Weighted Anderson clusters for a spin-1 Heisenberg strip with one site, two triangles and two squares per cell

Each site n ∈ ℤ has a spin Sₙ of length 1 (ħ = 1), and

H = Σₙ [Sₙ·Sₙ₊₁ + Sₙ·Sₙ₊₂ + Sₙ·Sₙ₊₄].

Bound the ground-state energy per site, e, by sharing each coupling among its copies in a finite cluster, equally and then optimally.

Gaps come from the printed, rounded bounds.

If the translates of K add up to H, then e is at least K's lowest level. All bounds are verified and rounded outwards. On S₁…S₅, equal shares give

K = (1/4) (S₁·S₂ + S₂·S₃ + S₃·S₄ + S₄·S₅) + (1/3) (S₁·S₃ + S₂·S₄ + S₃·S₅) + S₁·S₅.

The lowest sectors of K begin at −3.0804 for total spin 0 (6 multiplets), −2.923 for 1 (15), −2.300 for 2 (15) and −1.300 for 3 (10). So e ≥ −3.081.

The lowest multiplet has ⟨S₁·S₂⟩ = −0.842, ⟨S₂·S₃⟩ = −0.835, ⟨S₃·S₄⟩ = −0.835 and ⟨S₄·S₅⟩ = −0.842; ⟨S₁·S₃⟩ = −0.17, ⟨S₂·S₄⟩ = −1.10 and ⟨S₃·S₅⟩ = −0.17. To first order, moving part of a positive coupling to a copy with a higher mean raises the level, though the joint optimum need not follow this for every copy. Optimizing and rounding gives

K = 0.4 S₁·S₂ + 0.1 S₂·S₃ + 0.1 S₃·S₄ + 0.4 S₄·S₅ + 0.6 S₁·S₃ − 0.2 S₂·S₄ + 0.6 S₃·S₅ + S₁·S₅.

The lowest sectors of K begin at −2.718 for total spin 0, −2.7712 for 1, −2.716 for 2 and −2.101 for 3. So e ≥ −2.772. This cluster's −2.745 in the table below uses the shares before rounding.

Matrix-product states of bond dimension χ give e ≤ −1.707 (χ = 2), −1.871 (χ = 4), −1.970 (χ = 8), −2.060 (χ = 16), −2.100 (χ = 32) and −2.113 (χ = 48). The table has each cluster's lower bound with equal shares, that level's total spin, and the bound with optimized shares. A gap is the distance to −2.113 as a fraction of |e| ≈ 2.113.

cluster | states | equal shares | total spin | gap | optimized | gap | time
S₁…S₅ | 243 | −3.081 | 0 | 46% | −2.745 | 30% | 0.07 s
S₁…S₆ | 729 | −2.731 | 0 | 29% | −2.603 | 23% | 0.1 s
S₁…S₇ | 2187 | −2.573 | 0 | 22% | −2.530 | 20% | 0.4 s
S₁…S₈ | 6561 | −2.626 | 0 | 24% | −2.517 | 19% | 1 s
S₁…S₉ | 19683 | −2.449 | 1 | 16% | −2.299 | 8.8% | 25 s

So −2.299 ≤ e ≤ −2.113. The lower bound comes from the row S₁…S₉, by a separate certificate that is not printed. On S₁…S₇ optimizing gains 0.043. With the rest kept equal, reweighting Sₙ·Sₙ₊₁ alone recovers 42% of the unrounded gain; Sₙ·Sₙ₊₂ alone, 64%; Sₙ·Sₙ₊₄ alone, 14% (separate gains need not add up).

On S₁…S₉, the rounded shares below, listed from left to right, prove e ≥ −2.304. This cluster's −2.299 in the table above uses the shares before rounding. At the optimum, some state of the lowest level gives all copies of a term one mean. The means are uncertified.

term | copies' means at equal shares | new shares | common mean at the optimum | trial state
Sₙ·Sₙ₊₁ | −1.05, −0.47, −0.47, −0.96, −0.96, −0.47, −0.47, −1.05 | 0, −0.01, 0.1, 0.41, 0.41, 0.1, −0.01, 0 | −0.824 | −0.800
Sₙ·Sₙ₊₂ | −0.22, −0.81, −0.10, 0.58, −0.10, −0.81, −0.22 | 0.13, −0.01, 0.29, 0.18, 0.29, −0.01, 0.13 | −0.222 | −0.201
Sₙ·Sₙ₊₄ | −1.32, −1.50, −1.71, −1.50, −1.32 | 0.46, 0.02, 0.05, 0.01, 0.46 | −1.253 | −1.112

Periodic rings have the uncertified energies per site −2.0000 for 9 sites (above [−2.299, −2.113]) and −1.8184 for 10 (above).

With coupling J on Sₙ·Sₙ₊₄, the cluster S₁…S₅ has these rounded best shares. The upper bounds use χ ≤ 16.

J | equal-share bound | shares of Sₙ·Sₙ₊₁ | Sₙ·Sₙ₊₂ | e ≥ | e ≤
0.25 | −1.979 | 0.15, 0.35, 0.35, 0.15 | 0.4, 0.2, 0.4 | −1.700 | −1.470
0.5 | −2.276 | 0.25, 0.25, 0.25, 0.25 | 0.5, 0, 0.5 | −2 | −1.587
1.5 | −4.000 | 0.45, 0.05, 0.05, 0.45 | 0.6, −0.2, 0.6 | −3.567 | −2.619
2 | −4.959 | 0.48, 0.02, 0.02, 0.48 | 0.58, −0.16, 0.58 | −4.433 | −3.228